The Hartree–Fock weight in sextet MnH₂, from energy moments

MnH₂ is linear, in the order H–Mn–H along z. It has Mn–H = 1.70 Å. Ĥ is the Coulomb Hamiltonian of 9 electrons (18 more are frozen) in 8 orbitals: 4σg² 3σu² 1δg² 1πg² 5σg¹ of Hartree–Fock (ROHF) in def2-TZVP, and the virtual combination closest to the MINAO space. Its rounded integrals define a finite-basis problem, not the continuum one. Energies are in mEh, with totals counted from E(ROHF) = −1150.968 Eh. The spin-averaged Fock levels are 4σg −448 (59% on H), 3σu −367 (99% on H), 1δg −156 (100% on Mn), 1πg −145 (100% on Mn), 5σg −136 (99% on Mn) and 6σg 245 (61% on Mn). Percentages are uncertified weights of orbitals on sets of like atoms and, below, of vectors in excitations i → a of the ROHF determinant (only the largest are listed).

ψ is the lowest of 24 ⁶Ag states (in D₂h), with energy E₀. Bound w = |⟨Φ|ψ⟩|², for the ROHF determinant Φ, from its Lanczos coefficients a_k (diagonal) and b_k, which encode its energy moments, and a sharp floor under the second level. Bounds are rounded outwards. Widths are taken from the printed bounds; other table entries, intermediate steps and diagnostics use unrounded values.

As exceptions, (V/D)² and the share of the slack come from the printed numbers.

The second ⁶Ag level (54% 4σg → 5σg), rounded down, is β = 254. A verified Cholesky factorization of Ĥ − β plus a rank-one term proves that only ψ lies below it (this step needs the whole matrix, and is not timed below). So w is Φ's whole weight below 254. These are the heaviest excitations in ψ, each with the norm V and mean energy D of its part of ĤΦ, and the first-order weight (V/D)² (all uncertified):
excitation | coupling V | energy D | (V/D)² | weight in ψ
4σg → 6σg | 37 | 451 | 0.0067 | 0.0099
3σu² → 6σg² | 65 | 779 | 0.0070 | 0.0057
4σg² → 6σg² | 53 | 905 | 0.0034 | 0.0023
4σg → 5σg | 0 | – | 0 | 0.00058
5σg → 6σg | 0 | – | 0 | 0.00039

Their V² make up nearly all of the variance, b₁² = 91.94². With a₁ = 0, Cantelli's inequality gives w ≥ 254²/(254² + 91.94²) ≈ 0.884. Next, a₂ = 903.01, so the Ritz values are 451.505 ∓ √(451.505² + 91.94²) = −9.27 and 912.28. As E₀ is below the first, averaging (Ĥ − 912.28)² in Φ gives w ≤ (91.94² + 912.28²)/921.55² ≈ 0.990 (Gauss). For the other side, the pivots of the Lanczos matrix minus β start from d₁ = −254, with d₂ = 903.01 − 254 + 91.94²/254 = 682.3. Closing the chain with a* = β + b₂²/d₂ = 254 + 302.28²/682.3 = 387.9 makes β an eigenvalue, with the levels −12.3, 254 and 1049.2 (Gauss–Radau) and the lowest eigenvector (1, −0.1338, 0.1011). No spectrum with these moments has less weight below β (Chebyshev–Markov–Stieltjes), so w ≥ 1/(1 + 0.1338² + 0.1011²) ≈ 0.972.

Repeating this for 6 steps (0.2 ms to find a_k and b_k), the lowest levels also enclose E₀ (Lehmann, Ritz). The last column uses the uncertified w = 0.98107:
k | a_k | b_k | d_k | a* | E₀ ≥ | E₀ ≤ | w ≥ | w ≤ | width/(1 − w)
1 | 0 | 92 | −254 | 221 | −33.3 | 0 | 0.884 | 1 | 6.1
2 | 903 | 302 | 682 | 388 | −12.4 | −9.2 | 0.972 | 0.990 | 0.95
3 | 661 | 239 | 274 | 462 | −11.29 | −10.86 | 0.9796 | 0.9835 | 0.21
4 | 712 | 215 | 250 | 440 | −11.169 | −11.119 | 0.98089 | 0.98153 | 0.034
5 | 663 | 249 | 223 | 533 | −11.1579 | −11.1504 | 0.98104 | 0.98117 | 0.0069
6 | 804 | 345 | 271 | 694 | −11.1565 | −11.1549 | 0.981065 | 0.981093 | 0.0015

At k = 3, 38% of the slack is in the lower bound, whose spectrum puts 0.010 at 254. The true second level has 0.0039, and the heaviest excited levels have 0.0039 at 254 (54% 4σg → 5σg), 0.0063 at 363 (61% 4σg → 6σg) and 0.0028 at 1154 (30% 4σg² → 6σg²), uncertified. Lowering β to 121 or 42 would leave w ≥ 0.971 or 0.926. Knowing E₀ = −11.16 would give Eckart's w ≥ 254/265.16 ≈ 0.957, and Gordon's w ≤ 1/(1 + (11.16/91.94)²) ≈ 0.986, and then [0.9790, 0.9817] at k = 2, [0.98081, 0.98116] at k = 3 and [0.981044, 0.981080] at k = 4.

Varying Mn–H, with new orbitals each time:
Mn–H | b₁ | a₂ | b₂ | β | w ≥ (Cantelli) | w at k = 2 | w later | heaviest excitation
1.50 Å | 98 | 992 | 368 | 258 | 0.874 | [0.968, 0.991] | [0.9795, 0.9838] at k = 3 | 1.1% 4σg → 6σg
1.70 Å | 92 | 903 | 302 | 254 | 0.884 | [0.972, 0.990] | [0.9796, 0.9835] at k = 3 | 0.99% 4σg → 6σg
1.90 Å | 90 | 805 | 243 | 239 | 0.875 | [0.972, 0.988] | [0.9774, 0.9815] at k = 3 | 0.93% 4σg → 6σg
2.00 Å | 90 | 756 | 220 | 228 | 0.865 | [0.970, 0.987] | [0.9752, 0.9797] at k = 3 | 0.97% 3σu² → 6σg²